The first gap of the optical lattice −5 cos 2x

An atom on the infinite line has H = −d²/dx² + V with V = −5 cos 2x, of period π, in recoil units. Bound the gap between bands 1 and 2.

Bounds are rounded outwards (lower ones down, upper ones up). Percentages, and bounds on the gap for this V, come from the printed numbers.

V is even, so by Floquet theory gap n lies between the levels aₙ and bₙ that grow out of cos nx and sin nx. Here they are a₁ and b₁, of antiperiod π. Adding the amplitudes gives V ≥ v = −5.

a₁ is the lowest level among cos x, cos 3x, cos 5x, …, where
V cos x = −2.5 cos x − 2.5 cos 3x
V cos 3x = −2.5 cos x − 2.5 cos 5x
V cos 5x = −2.5 cos 3x − 2.5 cos 7x
Twice the mean of f(H − E)g, for f and g up to cos 5x, is the matrix

  [−1.5 − E, −2.5, 0]
  [−2.5, 9 − E, −2.5]
  [0, −2.5, 25 − E]

At E = −2.076 its pivots in Gaussian elimination (exact in sign) are 0.576, 0.225 and −0.664. As one is negative, min–max gives a₁ < −2.076. On the omitted waves H − E ≥ q² + v − E, where q ≥ 7 is the wave number. So the Schur complement is at least the matrix minus Σ uuᵀ/(q² + v − E), with u each wave's column of couplings. For the lower bound take E = −2.077:

omitted | u | denominator
cos 7x | (0, 0, −2.5) | 49 − 5 + 2.077 = 46.077

The entries that change are
(3, 3): 27.077 − 6.25/46.077 ≈ 26.9414

The pivots become 0.577, 0.245 and 1.44. As none is negative, a₁ ≥ −2.077.

b₁ is the lowest level among sin x, sin 3x, sin 5x, …, where
V sin x = 2.5 sin x − 2.5 sin 3x
V sin 3x = −2.5 sin x − 2.5 sin 5x
V sin 5x = −2.5 sin 3x − 2.5 sin 7x
Up to sin 5x the matrix is

  [3.5 − E, −2.5, 0]
  [−2.5, 9 − E, −2.5]
  [0, −2.5, 25 − E]

At E = 2.497 its pivots are 1.00, 0.272 and −0.501. As one is negative, b₁ < 2.497. For the lower bound take E = 2.495:

omitted | u | denominator
sin 7x | (0, 0, −2.5) | 49 − 5 − 2.495 = 41.505

The entries that change are
(3, 3): 22.505 − 6.25/41.505 ≈ 22.3544

The pivots become 1.01, 0.286 and 0.508. As none is negative, b₁ ≥ 2.495.

So 4.571 ≤ b₁ − a₁ ≤ 4.574. With other numbers of waves in each sector:

waves | a₁ | b₁ | uncertainty/gap | time
1 | [−2.47, −1.49] | [1.2, 3.6] | 74% | 2 ms
2 | [−2.079, −2.064] | [2.485, 2.534] | 1.4% | 2 ms
3 | [−2.076338, −2.076278] | [2.49590, 2.49617] | 0.0072% | 2 ms
4 | [−2.07633152, −2.07633142] | [2.49593071, 2.49593115] | 1.2×10⁻⁵% | 2 ms

The gap therefore lies in [4.57226213, 4.57226267].

A band's Wannier function is centred on x = 0 if its two edges have the same parity, and on π/2 otherwise (Kohn, Zak). Certified with up to 24 waves, and rounded outwards:

band | bottom | top | centre
1 | a₀ ≥ −2.154 | a₁ ≤ −2.076 | 0
2 | b₁ ≥ 2.495 | b₂ ≤ 3.493 | 0
3 | a₂ ≥ 5.613 | a₃ ≤ 9.186 | 0

Changing one amplitude:

amplitude of cos 2x | a₁ − b₁
−1.25 | [−1.25, −1.24]
−2.5 | [−2.45, −2.44]
−5 | [−4.58, −4.57]
−10 | [−7.65, −7.64]